Stark shift of TeO₂ at 20 kV/cm

Treat TeO₂ as a rigid rotor with principal axes a, b and c, ignoring nuclear spin. Its calculated dipole (B3LYP/def2-TZVPPD) is 4.14 D along the b axis. With no angular momentum about the field, a state is a function of the field's direction n = (x, y, z) in the frame (a, b, c). In GHz, with its rounded rotational constants, a coupling of 0.5034 per D·kV/cm and L = −i n×∇ on the unit sphere,

H = 18.7 L_x² + 7.29 L_y² + 5.24 L_z² − 41.7y.

Bound its lowest eigenvalue E, and how well 20 kV/cm orients the dipole. All claims are about this model, not about experiment.

Bounds, including derived ones and any figure marked "at least", are rounded outwards (lower ones down, upper ones up). Gaps and percentages come from the printed bounds.

The field term alone gives E ≥ −41.7. To use the kinetic energy, take Barta's bound E ≥ min Hψ/ψ with ψ = exp(k·n). The linear part of this local energy is (23.94k_y − 41.7)y, when k_x = k_z = 0, and the rest is −18.7(n×k)_x² − 7.29(n×k)_y² − 5.24(n×k)_z². Cancelling the linear part, with k ≈ (0, 1.74, 0), proves E ≥ −56.8, worse than before. The better choice k = (0, 0.9, 0) has

Hψ/ψ ≈ −20.154y − 4.244x² − 15.147z².

Add 15.15(x² + y² + z² − 1), which is zero, and complete the squares:

10.91x² + 15.15(y − 0.6651)² + 0.003z² − 21.853.

Done in exact fractions, this gives E ≥ −21.86.

From above, k = (0, 1.2, 0) has |⟨n⟩| = coth 2|k| − 1/(2|k|) = 0.599929, with |k| = 1.20000, and energy (0.599929/1.20000)(11.97·1.2² − 41.7·1.2). Hence E ≤ −16.39.

For a convergent ladder, keep the spherical harmonics up to J, and within the rest replace the field term by its minimum, −41.7. That lowers H and leaves only shell J + 1 coupled; higher shells lie above 5.24(J + 2)(J + 3) − 41.7. At J = 0 the coupled levels solve E = −41.7²/[3(−17.76 − E)], the rest of shell 1 lies at −29.17 and −15.71, and the bound is the least of all these.

J | lower | Ritz (upper) | gap/|E| | time
0 | −35 | 0 | 209% | 4 ms
1 | −19.8 | −14.9 | 29% | 5 ms
2 | −16.81 | −16.64 | 1.0% | 4 ms
3 | −16.7387 | −16.7353 | 0.020% | 8 ms
4 | −16.737761 | −16.737723 | 0.00023% | 8 ms
5 | −16.737754 | −16.737753 | 6.0×10⁻⁶% | 9 ms

So the exponentials miss E by 31% from below and 2.1% from above, and the ladder passes them at J = 1 and J = 2. Second-order perturbation theory, −(41.7²/23.94)/3 = −24.21, is too low by at least 7.4. Harmonic libration about the field, with quanta 20.90 and 39.49, gives half their sum less 41.7, or −11.51, too high by at least 5.2.

E is concave in the field, and its slope against the relative field is −41.7⟨cos⟩, for the angle between dipole and field. At 19.8 and 20.2 kV/cm it is at least −16.47871 and −16.99768, against at most −16.73775 midway. So (−16.47871 + 16.73775)/0.01 ≤ 41.7⟨cos⟩ ≤ (−16.73775 + 16.99768)/0.01, and for TeO₂ ⟨cos⟩ lies in [0.6211, 0.6234]. The next eigenvalue of this H, 12.53 above E without a field, lies in [3.548275, 3.548281] by the last row's matrices, which is 20.2860 to 20.2861 above it.

Gaps and ratios use the printed bounds unless stated. Intermediate decimals and uncertified values are each rounded from full precision, but the libration estimate uses the printed ones. The comparisons with E use the table's best bounds, which are tighter than the worked exponentials'.